Bounding an observable with 2-RDM conditions: one B=C bond of the molecule B=C

The molecule CH₃B (SMILES B=C). Bond lengths in Å: B–C 1.38. We keep 4 electrons in 6 localized RHF/cc-pVDZ orbitals, and freeze the other 10. Filled in the mean field: 1 = σ(B–C), 2 = π(B–C). Empty: 3 = π*(B–C), 4 = σ*(B–C), 5 = outer π(B–C), 6 = outer σ(B–C). Outer orbitals lie beyond the valence shells.

H = Σ h_pq E_pq + ½ Σ (pq|rs)(E_pq E_rs − δ_qr E_ps), where E_pq = a_p†a_q + b_p†b_q, and a and b annihilate up and down electrons. Our bounds are for this finite model, defined by these rounded integrals, with h_pq = h_qp, (pq|rs) = (qp|rs) = (rs|pq) and all others zero. Repulsion integrals under 12 were replaced by their mean field. All energies are in millihartree.
h11 = −2374, h22 = −1648, h33 = −1371, h44 = −1112, h55 = −856, h66 = −847, h14 = 120, h16 = 234, h23 = 116, h25 = 333, h35 = −22, h46 = −1
(11|11) = 699, (11|22) = 481, (11|33) = 469, (11|44) = 628, (11|55) = 455, (11|66) = 470, (22|22) = 424, (22|33) = 418, (22|44) = 462, (22|55) = 389, (22|66) = 394, (33|33) = 447, (33|44) = 472, (33|55) = 376, (33|66) = 377, (44|44) = 610, (44|55) = 433, (44|66) = 437, (55|55) = 379, (55|66) = 370, (66|66) = 397
(12|12) = 68, (13|13) = 24, (14|14) = 124, (15|15) = 50, (16|16) = 66, (23|23) = 115, (24|24) = 28, (25|25) = 67, (26|26) = 50, (34|34) = 40, (35|35) = 34, (36|36) = 14, (45|45) = 26, (46|46) = 22, (56|56) = 20
(11|14) = −51, (11|16) = −130, (11|23) = −36, (11|25) = −151, (11|35) = 22, (11|46) = −14, (22|14) = −35, (22|16) = −34, (22|23) = −44, (22|25) = −85, (22|35) = 14, (22|46) = −12, (33|14) = −18, (33|16) = −42, (33|23) = −17, (33|25) = −88, (33|46) = −16, (44|14) = −55, (44|16) = −104, (44|23) = −37, (44|25) = −134, (44|35) = 22, (44|46) = −14, (55|14) = −47, (55|16) = −40, (55|23) = −57, (55|25) = −71, (55|35) = 12, (66|14) = −26, (66|16) = −43, (66|23) = −41, (66|25) = −64, (66|46) = −14
(12|15) = −53, (12|26) = 37, (12|34) = 47, (12|36) = −12, (12|45) = 14, (12|56) = 20, (13|24) = 25, (13|45) = −21, (14|23) = 90, (14|25) = 19, (14|35) = −46, (14|46) = −25, (15|26) = −14, (15|34) = −37, (15|45) = −13, (16|25) = 39, (23|35) = −33, (24|45) = −21, (25|35) = −18, (26|34) = 22, (26|36) = −12, (26|45) = 13, (26|56) = 19, (34|56) = 13

We want two-sided bounds on A = s5, the probability that outer π(B–C) is singly occupied, in the lowest singlet. Which conditions matter for it? The variational 2-RDM (two-electron reduced density matrix) lower bound, or bootstrap, is a semidefinite program. Its unknowns are the one- and two-body moments (expectation values), and it minimizes ⟨H⟩ under conditions that the true state meets. The moments that it finds, the minimizer, need not be those of any state. They can be taken real, and averaged over spin rotations and the changes of orbitals' signs that leave H unchanged. We start with the sum rules ⟨N⟩ = 4, ⟨E_pq N⟩ = 4⟨E_pq⟩ and ⟨S²⟩ = 0, and with ⟨O†O⟩ ≥ 0 for every O that removes two electrons (the P condition), adds two (Q) or moves one (G). To bound A, we minimize ⟨A⟩ or ⟨−A⟩ instead, with the ceiling ⟨H⟩ ≤ −5182.85, which is just above the energy of the trial state. At each step we try further conditions, going on to larger ones, up to a limit, if none gains much. We shortlist them by their results, and from that list keep the cheapest that narrows the range at least three quarters as much as the best. Tables also give the gain in the energy bound.

For orbital 1, say, α1 = a1†a1, β1 = b1†b1, α1′ = 1 − α1, n1 = E11, m1 = 2 − n1, S1 is its spin, and z1, s1 and d1 project on zero, single and double occupation. A configuration lists the number of electrons in each orbital. We compare with a trial state, here the lowest singlet eigenvector, at −5182.852. Its main configurations, with their weights rounded down, are 220000 95.8%, 202000 2.6%, 111100 0.67%, 020200 0.20%, 110011 0.19%, 200020 0.13%. Numbers are computed in floating point unless they are called proved. Proved bounds are rounded outwards. Unproved energies and gains can be off by 1 in their last digit, as we round them so that they add up. Working uses the printed numbers, an expectation value given without working uses the unrounded moments, and a 0 may be a small number rounded.

The trial state has ⟨A⟩ = 0.00241. Adding λA to H, made Hermitian, would change its energy by λ⟨A⟩ − ½χλ² to second order, with χ = 0.00256 per hartree. So actual states with a small extra energy g can shift ⟨A⟩ by about √(2χg). P, Q and G bound the energy by −5185.437, which is g = 2.587 below the ceiling, and that suggests a range of ±0.00364. Diagonalizing H + λA for all λ shows that actual singlet states within that g shift it by −0.00225 and +0.00541 at most.

Step 1. The range is 0.00000 to 0.00917, a width of 0.00917. We always look at the end that is further from the trial state's value. Here that is the upper end, the minimizer of ⟨−A⟩. We show a few of the moments, rounded, in units of 10⁻⁴. We mostly pick ones that differ a lot from the trial state's, or that A or a test below depends on.
moment | meaning | trial state | minimizer
d6 | outer σ(B–C) doubly occupied | 14 | 26
m2 | holes in π(B–C) | 665 | 783
n5 | electrons in outer π(B–C) | 58 | 121
s5 | outer π(B–C) singly occupied | 24 | 92
n5n6 | electrons in outer π(B–C) times electrons in outer σ(B–C) | 20 | 46
E52 | an electron from π(B–C) to outer π(B–C) | −117 | −341
E61E52 | electrons from σ(B–C) to outer σ(B–C) and from π(B–C) to outer π(B–C) | −845 | −1276
Against the trial state, the minimizer changes the terms of H that move no electrons by +12.01. Among the others, it saves most on moving two electrons from σ(B–C) and π(B–C) to outer π(B–C) and outer σ(B–C) (−3.90), then two electrons from σ(B–C) and π(B–C) to π*(B–C) and σ*(B–C) (−1.81).
With K = n3 + n4 + n5 + n6 electrons excited, ⟨K(K − 1)⟩/⟨K⟩ would be 1 for double excitations alone. It is 1.02 in the trial state and 1.18 in the minimizer, whose excitations come in larger bunches.

In the first two steps we search separately for broken equations ⟨[H, E_pq]⟩ = 0, and may reserve a numbered test for one of them, even if other kinds of test promise more. To find the other numbered tests, we scan thousands of simple inequalities at the minimizer, and pick a few that it breaks, favouring short ones with a large estimated gain.

(1) An eigenstate's energy doesn't change to first order when π(B–C) is rotated into outer π(B–C), so ⟨[H, E52]⟩ = 0. We write out the commutator's largest terms, with the moments as plain numbers, and add the others last.
⟨[H, E52]⟩ = ⟨857 E52 − 33 E32² − 143 n3 + 71.5 m2n3 − 46 E41E32 + 86 m2 − 170 z2 + …⟩ = 857(−0.0341) − 33(−0.3274) − 143(0.0659) + 71.5(0.1257) − 46(−0.148) + 86(0.0783) − 170(0.0334) + (−9.01) ≈ −20, which is impossible.

(2) W = S1·S6 − S4·S6 vanishes unless outer σ(B–C) has an unpaired electron. If only orbital 1 has one too, W ≥ −¾, and if only 4 has, W ≥ −¼. If both have, W is 0 in the quartet and ±½√3 in the doublets. So, rounding down, W ≥ −⅞ s6.
⟨⅞ s6 + S1·S6 − S4·S6⟩ = ⅞(24) + (−29) − 9 = −17, which is impossible. The trial state gives 3.4.

(3) An orbital that is empty or doubly occupied acts as a spin ½ (Anderson's pseudospin), which adding a pair flips. W = ¼[(n5 − 1)(n6 − 1) + (E56² + E65²)] is a product of the pseudospins of outer π(B–C) and outer σ(B–C). It is ¼ or −¾ if neither is singly occupied, and otherwise 0. So W ≤ ¼(1 − s5).
⟨¼(1 − s5) − W⟩ = ⟨¼ n6 + ½ d5 − ¼ n5n6 − ½ E65²⟩ = ¼(76) + ½(15) − ¼(46) − ½(39) = −4.5, which is impossible. The trial state gives 0.6.

Erdahl's T1 condition is ⟨O†O + OO†⟩ ≥ 0 for any sum O of products of three annihilators. The three-body terms cancel. T2 is like T1, but for products of a creator followed by two annihilators. T2′ extends T2 by letting each of its two squares add its own single annihilators, on any of the same orbitals, to O. Braces limit O to some orbitals. Three sets in braces give the orbitals for each of O's three factors. We can ask that a few orbitals have a positive reduced density matrix, with only the electron numbers and spins that the other orbitals can complete. Its higher moments are new unknowns, shared with any other condition on those orbitals. A triangle inequality says that the probabilities of an occupation pattern on three spin orbitals and of its opposite have a nonnegative sum. The Brillouin conditions are ⟨[H, E_pq]⟩ = 0, which holds in any eigenstate.
A condition's cost is its number of Lagrange multipliers: one for an equation or inequality, and r(r + 1)/2 for each spin block with r rows, which makes 2034 for P, Q and G.
To search for good orbitals for a type of condition, we estimate the gains of many choices for the end that we look at, solve with up to three of the most promising, and list the best for that end. Other candidates may just take the orbitals of a numbered test. In all we solve with 13 conditions, and list 9.
condition | cost | energy gain | least ⟨A⟩ | greatest ⟨A⟩ | width
(1) alone | 1 | 0.000 | 0.00000 | 0.00903 | 0.00903
(2) alone | 1 | 0.107 | 0.00000 | 0.00870 | 0.00870
Brillouin conditions | 15 | 0.000 | 0.00001 | 0.00897 | 0.00896
density matrix of {5,6} | 15 | 0.041 | 0.00000 | 0.00857 | 0.00857
(3) for every choice of orbitals | 30 | 0.032 | 0.00000 | 0.00857 | 0.00857
density matrix of {1,4,6} | 91 | 0.221 | 0.00000 | 0.00828 | 0.00828
T1 on {1,4,5,6} | 220 | 0.156 | 0.00000 | 0.00909 | 0.00909
T2′ on {3,4,6}†{1}{4,6} | 231 | 0.179 | 0.00000 | 0.00841 | 0.00841
all triangle inequalities | 440 | 0.165 | 0.00000 | 0.00857 | 0.00857
The Brillouin conditions close 0% of the energy gap, and 2% of the range. We keep the density matrix of {1,4,6}.

Step 2. We look at the upper end, the minimizer of ⟨−A⟩.
moment | meaning | trial state | minimizer
d4 | σ*(B–C) doubly occupied | 24 | 31
m2 | holes in π(B–C) | 665 | 773
s5 | outer π(B–C) singly occupied | 24 | 83
S2·S4 | spin correlation of π(B–C) and σ*(B–C) | 17 | 26
E61E52 | electrons from σ(B–C) to outer σ(B–C) and from π(B–C) to outer π(B–C) | −845 | −1267
⟨K(K − 1)⟩/⟨K⟩ is 1.18, against 1.02 in the trial state.

(4) The spin of π(B–C) can couple to σ*(B–C) only while that holds one electron, and S2·S4 is −¾ in a singlet and ¼ in a triplet. So S2·S4 ≤ ¼ s4.
⟨¼ s4 − S2·S4⟩ = ¼(69) − 26 = −8.75, which is impossible. The trial state gives 0.9.

(5) The spin of σ*(B–C) can't pair fully with σ(B–C) and π*(B–C) at once. They have spin j ≤ 1, and its product with a spin ½ is at least −(j + 1)/2. So S4·(S1 + S3) ≥ −s4.
⟨s4 + S1·S4 + S3·S4⟩ = 69 + (−39) + (−42) = −12, which is impossible. The trial state gives 1.1.

Doublet or quartet limits O to that spin. The stability condition is ⟨[O†, [H, O]]⟩ ≥ 0 for every combination O of the E_pq, which keeps N and S and so can't lower the energy.
We solve with 22 conditions, and list 10. From a long list like this one we also drop some at random, but never the best of all for that end.
condition | cost | energy gain | least ⟨A⟩ | greatest ⟨A⟩ | width
(5) alone | 1 | 0.188 | 0.00000 | 0.00810 | 0.00810
(4) alone | 1 | 0.066 | 0.00000 | 0.00816 | 0.00816
Brillouin conditions | 15 | 0.000 | 0.00001 | 0.00808 | 0.00807
density matrix of {2,4} | 15 | 0.066 | 0.00000 | 0.00816 | 0.00816
(5) for every choice of orbitals | 60 | 0.192 | 0.00000 | 0.00810 | 0.00810
quartet T2 on {1,3,4,5} | 300 | 0.327 | 0.00000 | 0.00786 | 0.00786
density matrices of {1,3,4}, {2,3,4}, {2,4,5} and {2,4,6} | 364 | 0.614 | 0.00000 | 0.00724 | 0.00724
T2 on {3,4,5}†{1,2}{3,4} | 378 | 0.507 | 0.00000 | 0.00754 | 0.00754
stability condition | 666 | 0.000 | 0.00000 | 0.00828 | 0.00828
T2 on {3,4}†{1,2,5}{1,3,4} | 731 | 0.621 | 0.00000 | 0.00744 | 0.00744
We keep the density matrices of {1,3,4}, {2,3,4}, {2,4,5} and {2,4,6}.

Step 3. We look at the upper end, the minimizer of ⟨−A⟩.
moment | meaning | trial state | minimizer
m2 | holes in π(B–C) | 665 | 756
n5 | electrons in outer π(B–C) | 58 | 106
s5 | outer π(B–C) singly occupied | 24 | 72
m1n6 | holes in σ(B–C) times electrons in outer σ(B–C) | 44 | 101
E61E52 | electrons from σ(B–C) to outer σ(B–C) and from π(B–C) to outer π(B–C) | −845 | −1256

(6) This tests the amplitude for moving two electrons from π(B–C) and outer π(B–C) to σ(B–C) and outer σ(B–C) with the T2 operators u = b5†a1a6, v = b6†a2a6 and w = b1†a2a6, writing (u,v) for ⟨u†v + vu†⟩.
(u,u) = ⟨α1β5′α6 + α1′β5α6′⟩ = ⟨α6 + α1′β5 − α1′α6 − β5α6⟩ = 37 + 20 − 34 − 12 = 11
(v,v) = ⟨α2α6β6′ + α2′α6′β6⟩ = ⟨α6 − α2′α6 + α2′β6 − α6β6⟩ = 37 − 25 + 20 − 19 = 13
(w,w) = ⟨β1′α2α6 + β1α2′α6′⟩ = ⟨α2′ − β1′α2′ + β1′α6 − α2′α6⟩ = 378 − 52 + 17 − 25 = 318
(u,v) = ⟨−a1†b6†b5a2⟩ = 17
(u,w) = ⟨−a2†b5†b1a1⟩ = −15
(v,w) = ⟨b6†b1α2′ − b6†b1α6⟩ = 5 − (−3) = 8
For O = 10u − 10v + w, (O,O) = 100(11) + 100(13) + 318 − 200(17) + 20(−15) − 20(8) = −1142, which is impossible. The trial state gives 420.

We solve with 24 conditions, and list 10.
condition | cost | energy gain | least ⟨A⟩ | greatest ⟨A⟩ | width
(6) alone | 1 | 0.000 | 0.00000 | 0.00709 | 0.00709
(6) with any coefficients | 6 | 0.012 | 0.00000 | 0.00707 | 0.00707
Brillouin conditions | 15 | 0.006 | 0.00003 | 0.00703 | 0.00700
quartet T2 on {2,5,6} | 45 | 0.080 | 0.00000 | 0.00720 | 0.00720
quartet T1 on {1,2,3,4,5} | 55 | 0.000 | 0.00000 | 0.00724 | 0.00724
quartet T2 on {1,2,3,5,6}†{1,6}{2,6} | 120 | 0.050 | 0.00000 | 0.00696 | 0.00696
quartet T1 | 210 | 0.000 | 0.00000 | 0.00724 | 0.00724
T2 on {1,2,3,5,6}†{6}{1,2,4} | 585 | 0.081 | 0.00000 | 0.00688 | 0.00688
T2′ on {1,5,6} | 606 | 0.026 | 0.00000 | 0.00715 | 0.00715
quartet T2 on {1,3,4,5,6}†{1,3,4,6}{2,3,4,6} | 1275 | 0.539 | 0.00002 | 0.00580 | 0.00578
We keep quartet T2 on {1,3,4,5,6}†{1,3,4,6}{2,3,4,6}.

Step 4. We look at the upper end, the minimizer of ⟨−A⟩. The unit is now 10⁻⁵.
moment | meaning | trial state | minimizer
m2 | holes in π(B–C) | 6653 | 7410
n5 | electrons in outer π(B–C) | 584 | 937
s5 | outer π(B–C) singly occupied | 241 | 580
m2n5 | holes in π(B–C) times electrons in outer π(B–C) | 803 | 1348
E61E52 | electrons from σ(B–C) to outer σ(B–C) and from π(B–C) to outer π(B–C) | −8453 | −11609

(7) This tests the amplitude for moving a pair from outer π(B–C) to outer σ(B–C) with the T2 operators u = b6†a1a6, v = b6†a2a5 and w = b5†a2a6.
(u,u) = ⟨α1α6β6′ + α1′α6′β6⟩ = ⟨α6 − α1′α6 + α1′β6 − α6β6⟩ = 332 − 260 + 96 − 147 = 21
(v,v) = ⟨α2α5β6′ + α2′α5′β6⟩ = ⟨α5 − α2′α5 + α2′β6 − α5β6⟩ = 469 − 442 + 156 − 84 = 99
(w,w) = ⟨α2β5′α6 + α2′β5α6′⟩ = ⟨α6 + α2′β5 − α2′α6 − β5α6⟩ = 332 + 232 − 214 − 84 = 266
(u,v) = ⟨a1†a6†a5a2⟩ = 43
(u,w) = ⟨−a2†b6†b5a1⟩ = −48
(v,w) = ⟨−a6†b6†b5a5⟩ = −156
For O = 5u − 5v − 2w, (O,O) = 25(21) + 25(99) + 4(266) − 50(43) − 20(−48) + 20(−156) = −246, which is impossible. The trial state gives 235.

We solve with 18 conditions, and list 10.
condition | cost | energy gain | least ⟨A⟩ | greatest ⟨A⟩ | width
(7) alone | 1 | 0.069 | 0.00002 | 0.00579 | 0.00577
(7) with any coefficients | 6 | 0.091 | 0.00002 | 0.00579 | 0.00577
Brillouin conditions | 15 | 0.002 | 0.00008 | 0.00564 | 0.00556
quartet T1 | 210 | 0.000 | 0.00002 | 0.00580 | 0.00578
T2 on {2,5,6} | 423 | 0.041 | 0.00003 | 0.00578 | 0.00575
T1 on {1,2,4,5,6} | 875 | 0.009 | 0.00003 | 0.00577 | 0.00574
quartet T2 on {1,2,3,4,5,6}†{1,3,4,5}{2,3,4,5} | 1830 | 0.373 | 0.00046 | 0.00515 | 0.00469
T1 on {1,4,6}{1,2,3,5,6}{1,2,3,5,6} | 1843 | 0.306 | 0.00046 | 0.00525 | 0.00479
all of T1 | 2695 | 0.385 | 0.00048 | 0.00510 | 0.00462
quartet T2 | 4095 | 0.754 | 0.00111 | 0.00436 | 0.00325
We keep quartet T2.

Step 5. We look at the upper end, the minimizer of ⟨−A⟩. The unit is now 10⁻⁴.
moment | meaning | trial state | minimizer
m2 | holes in π(B–C) | 665 | 704
s5 | outer π(B–C) singly occupied | 24 | 44
S2·S5 | spin correlation of π(B–C) and outer π(B–C) | −16 | −27
E41E32 | electrons from σ(B–C) to σ*(B–C) and from π(B–C) to π*(B–C) | −1421 | −1456
E61E52 | electrons from σ(B–C) to outer σ(B–C) and from π(B–C) to outer π(B–C) | −845 | −1073

We solve with 15 conditions, and list 9.
condition | cost | energy gain | least ⟨A⟩ | greatest ⟨A⟩ | width
Brillouin conditions | 15 | 0.000 | 0.00115 | 0.00428 | 0.00313
density matrices of {1,2,3}, {1,2,4} and {1,2,5} | 273 | 0.004 | 0.00113 | 0.00435 | 0.00322
all triangle inequalities | 440 | 0.000 | 0.00111 | 0.00436 | 0.00325
density matrix of {1,2,3,4} | 507 | 0.125 | 0.00130 | 0.00396 | 0.00266
T1 on {1,2,3,4,5} | 875 | 0.000 | 0.00111 | 0.00436 | 0.00325
density matrices of {1,2,3,4} and {1,2,5,6} | 1014 | 0.165 | 0.00136 | 0.00381 | 0.00245
quartet T2 on {1,2,3,4,5} | 1275 | 0.000 | 0.00111 | 0.00436 | 0.00325
T1 on {1,2,3}{1,2,5}{2,3,4,5,6} | 1312 | 0.000 | 0.00111 | 0.00436 | 0.00325
all of T1 | 2695 | 0.053 | 0.00119 | 0.00418 | 0.00299
We keep the density matrices of {1,2,3,4} and {1,2,5,6}.

For comparison, we add whole conditions to P, Q and G in place of ours.
condition | cost | energy gap | width | width with the Brillouin conditions too
all of T1 | 2695 | 1.469 | 0.00707 | 0.00691
all of T2′ | 30201 | 0.037 | 0.00094 | 0.00091

For the conditions that we kept, the Lagrange multipliers write A and −A as constants plus terms with nonnegative expectation values (sum-of-squares certificates, too long to print). Rounding them and the trial state, checking in exact arithmetic and rounding the result outwards proves 0.00136 ≤ ⟨A⟩ ≤ 0.00382.